Hydrogen in a spherical cavity: local-energy bounds

In atomic units, H = −½∇² − 1/r acts in the 3D continuum region r < 1, with ψ = 0 at r = 1. Bound E, the second level with ℓ = 1, from both sides. Levels are counted within that sector.

Bounds, including intermediate ones, are rounded outwards (lower ones down, upper ones up). Gaps and shortfalls come from the printed numbers.

Removing the wall at r = 1 lowers every level, to the Coulomb level n = 1 + 2 = 3, so E ≥ −1²/(2·3²) ≥ −0.05556. A share 0.065 of the kinetic energy holds −1/r above its level n = 2, −0.125/0.065. The other 0.935 sees the empty cavity, whose second level exceeds 29.83, so E ≥ 0.935·29.83 − 0.125/0.065 ≥ 25.96. The tangent 1/r ≤ (11/32)/r² + 8/11 turns the empty cavity's Bessel order 3/2 into 5/4. That function's second positive zero exceeds 7.372, so E ≥ 7.372²/2 − 8/11 ≥ 26.44.

Put r = x and write the radial function as r f(x). On 0 < x < 1,
  Hf = [−x f″ − 4f′ − 2f]/(2x).
The boundary condition is f(1) = 0. Any such f with one simple node and a bounded local energy e = Hf/f is the second eigenfunction of H − e, with eigenvalue 0, so E lies between the extremes of e. The node is put at x = 4/7. For e to stay finite, f needs f′(0) = −½f(0) (the cusp), f″(1) = −4f′(1) and f″(4/7) = −7f′(4/7).

Degree 5 allows:
  f = (1 − x)(4 − 7x)(704 + 1584x − 3234x² + 1225x³) = 2816 − 1408x − 25432x² + 51562x³ − 36113x⁴ + 8575x⁵,
  f′ = −1408 − 50864x + 154686x² − 144452x³ + 42875x⁴,
  f″ = −50864 + 309372x − 433356x² + 171500x³,
  2x·Hf = 257136x − 877252x² + 908040x³ − 270774x⁴ − 17150x⁵,
  e = (32142 − 21266x − 1225x²)/(704 + 1584x − 3234x² + 1225x³).
Expand both polynomials in x^j(1 − x)^(3 − j):
j | numerator | denominator | ratio
0 | 32142 | 704 | 45.7
1 | 75160 | 3696 | 20.3
2 | 52669 | 2046 | 25.7
3 | 9651 | 279 | 34.6
The denominators are positive, so f has no other zero and e is a weighted mean of the ratios. Rows 1 and 0 prove 20.3 ≤ E ≤ 45.7.

Degree 7 does better:
  f = (1 − x)(4 − 7x)(64 + 144x − 86x² − 389x³ + 392x⁴ − 98x⁵) = 256 − 128x − 1480x² + 398x³ + 5245x⁴ − 7427x⁵ + 3822x⁶ − 686x⁷,
  f′ = −128 − 2960x + 1194x² + 20980x³ − 37135x⁴ + 22932x⁵ − 4802x⁶,
  f″ = −2960 + 2388x + 62940x² − 148540x³ + 114660x⁴ − 28812x⁵,
  2x·Hf = 15056x − 4204x² − 147656x³ + 286590x⁴ − 191534x⁵ + 40376x⁶ + 1372x⁷,
  e = (1882 + 4650x − 8963x² + 3038x³ + 98x⁴)/(64 + 144x − 86x² − 389x³ + 392x⁴ − 98x⁵).
Expand both polynomials in x^j(1 − x)^(5 − j):
j | numerator | denominator | ratio
0 | 1882 | 64 | 29.41
1 | 14060 | 464 | 30.30
2 | 28457 | 1130 | 25.18
3 | 22869 | 857 | 26.68
4 | 7295 | 252 | 28.95
5 | 705 | 27 | 26.11
Rows 2 and 1, rounded outwards, prove 25.18 ≤ E ≤ 30.31. Subdivision sharpens that to 26.11 ≤ E ≤ 29.52, with e least at x = 1.

The next level in the sector is Δ ≈ 29.3 higher. Polynomials that share a numerical solution's node, near x = 0.5732, are fitted to flatten e about its energy. Checked exactly, they give:
degree | lower | upper | gap/Δ | seconds
7 | 26.8 | 28.2 | 0.048 | 0.01
9 | 27.441 | 27.502 | 0.0021 | 0.02
11 | 27.4731 | 27.4748 | 5.8e-5 | 0.03
13 | 27.473979 | 27.474011 | 1.1e-6 | 0.04
16 | 27.473995275 | 27.473995331 | 1.9e-9 | 0.07

At E ≈ 27.47 the eigenfunction's series begins 1 − 0.5x − 5.39x² + 2.13x³ + 10.4x⁴ − 3.44x⁵, and f/256 begins 1 − 0.5x − 5.78x² + 1.55x³ + 20.5x⁴ − 29.0x⁵. The printed f of degree 7 has ⟨r⟩ ≈ 0.5360, against 0.5377 for the eigenfunction (both uncertified). Its bounds are 0.12 Δ apart, while its mean energy is only 1.3e-4 Δ above E (from unrounded values). With the node held at 4/7, the fit of degree 16 gives only 27.16 ≤ E ≤ 27.73, a gap of 0.019 Δ. The comparison bounds fall short of the best upper bound by 0.94 Δ (free atom), 0.052 Δ (shared kinetic energy) and 0.035 Δ (inverse-square tangent).

Local-energy bounds on the same level as the outer wall moves:
outer wall's r | lower | upper
0.7 | 57.524 | 57.525
0.9 | 34.212 | 34.213
1 | 27.473 | 27.474
1.3 | 15.833 | 15.834